A triangle in the magnetic field B = 8

The vertices are (0, 0), (3, 2) and (2, 3). Bound the lowest eigenvalue λ₁ of the continuum (−i∇ − A)², with curl A = B and hard walls.

Bounds, including that on |A|, are rounded outwards (lower ones down, upper ones up). Percentages come from the printed bounds.

The flux is 8×2.5/2π = 3.18 quanta. Take A = B(0.3x − 0.5y + 0.4, 0.5x − 0.3y − 0.4).

corner | A/B | squared
(0, 0) | (0.4, −0.4) | 0.32
(3, 2) | (0.3, 0.5) | 0.34
(2, 3) | (−0.5, −0.3) | 0.34

So |A| ≤ 0.584B, and by the triangle inequality no √λₙ moves faster than 0.584 per unit of B. If the bound so carried for level n exceeds Ritz value n − 1, Lehmann–Goerisch restores tight lower bounds below n. Each step thus spends at least one level. At B = 0, where Lehmann–Goerisch starts the chain from Liu's bound on a higher level, 11.806 ≤ λ₁ ≤ 11.807. Each row carries one bound to the next field, checks it against the Ritz value below it, and encloses λ₁ there.

at the old B | new B | carried bound | Ritz | λ₁
λ₂₀ ≥ 141.3 | 1.05 | (√141.3 − 0.6132)² ≥ 127.0 | λ₁₉ ≤ 126.0 | 11.83 to 11.84
λ₁₉ ≥ 125.7 | 1.3 | (√125.7 − 0.146)² ≥ 122.4 | λ₁₈ ≤ 121.8 | 11.85 to 11.86
λ₁₈ ≥ 121.2 | 1.55 | (√121.2 − 0.146)² ≥ 118.0 | λ₁₇ ≤ 117.5 | 11.87 to 11.88
λ₁₇ ≥ 116.7 | 1.7 | (√116.7 − 0.0876)² ≥ 114.8 | λ₁₆ ≤ 114.2 | 11.88 to 11.89
λ₁₆ ≥ 113.9 | 2.3 | (√113.9 − 0.3504)² ≥ 106.5 | λ₁₅ ≤ 105.9 | 11.94 to 11.95
λ₁₅ ≥ 105.6 | 2.65 | (√105.6 − 0.2044)² ≥ 101.4 | λ₁₄ ≤ 101.1 | 11.99 to 12.00
λ₁₄ ≥ 100.6 | 3.15 | (√100.6 − 0.292)² ≥ 94.82 | λ₁₃ ≤ 94.10 | 12.07 to 12.08
λ₁₃ ≥ 93.97 | 3.7 | (√93.97 − 0.3212)² ≥ 87.84 | λ₁₂ ≤ 87.17 | 12.17 to 12.18
λ₁₂ ≥ 87.11 | 4.15 | (√87.11 − 0.2628)² ≥ 82.27 | λ₁₁ ≤ 81.58 | 12.26 to 12.27
λ₁₁ ≥ 81.52 | 4.8 | (√81.52 − 0.3796)² ≥ 74.80 | λ₁₀ ≤ 74.30 | 12.41 to 12.42
λ₁₀ ≥ 74.26 | 5.3 | (√74.26 − 0.292)² ≥ 69.31 | λ₉ ≤ 68.75 | 12.54 to 12.55
λ₉ ≥ 68.73 | 5.75 | (√68.73 − 0.2628)² ≥ 64.44 | λ₈ ≤ 63.98 | 12.67 to 12.68
λ₈ ≥ 63.93 | 6.6 | (√63.93 − 0.4964)² ≥ 56.23 | λ₇ ≤ 55.92 | 12.95 to 12.96
λ₇ ≥ 55.90 | 7.35 | (√55.90 − 0.438)² ≥ 49.54 | λ₆ ≤ 48.98 | 13.22 to 13.23
λ₆ ≥ 48.97 | 8 | (√48.97 − 0.3796)² ≥ 43.80 | λ₅ ≤ 42.88 | 13.4792 to 13.4793

After 15 steps with 851 quintic functions (3.2 s), 13.4792 ≤ λ₁ ≤ 13.4793, a width of 0.0060% of the magnetic shift, which is about 13.4793 − 11.806 = 1.6733. Also 20.40 ≤ λ₂ ≤ 20.41 and 28.41 ≤ λ₃ ≤ 28.42. The Landau bound λ₁ ≥ B reaches 59% of λ₁, and the diamagnetic bound, which is the field-free 11.806, reaches 88%. Uncertified, the field-free state has the position covariance C ≈ [0.0735, 0.0343; 0.0343, 0.0735], so its shift B² det C/tr C ≈ 1.84 in the best linear gauge is 1.10 times the true one.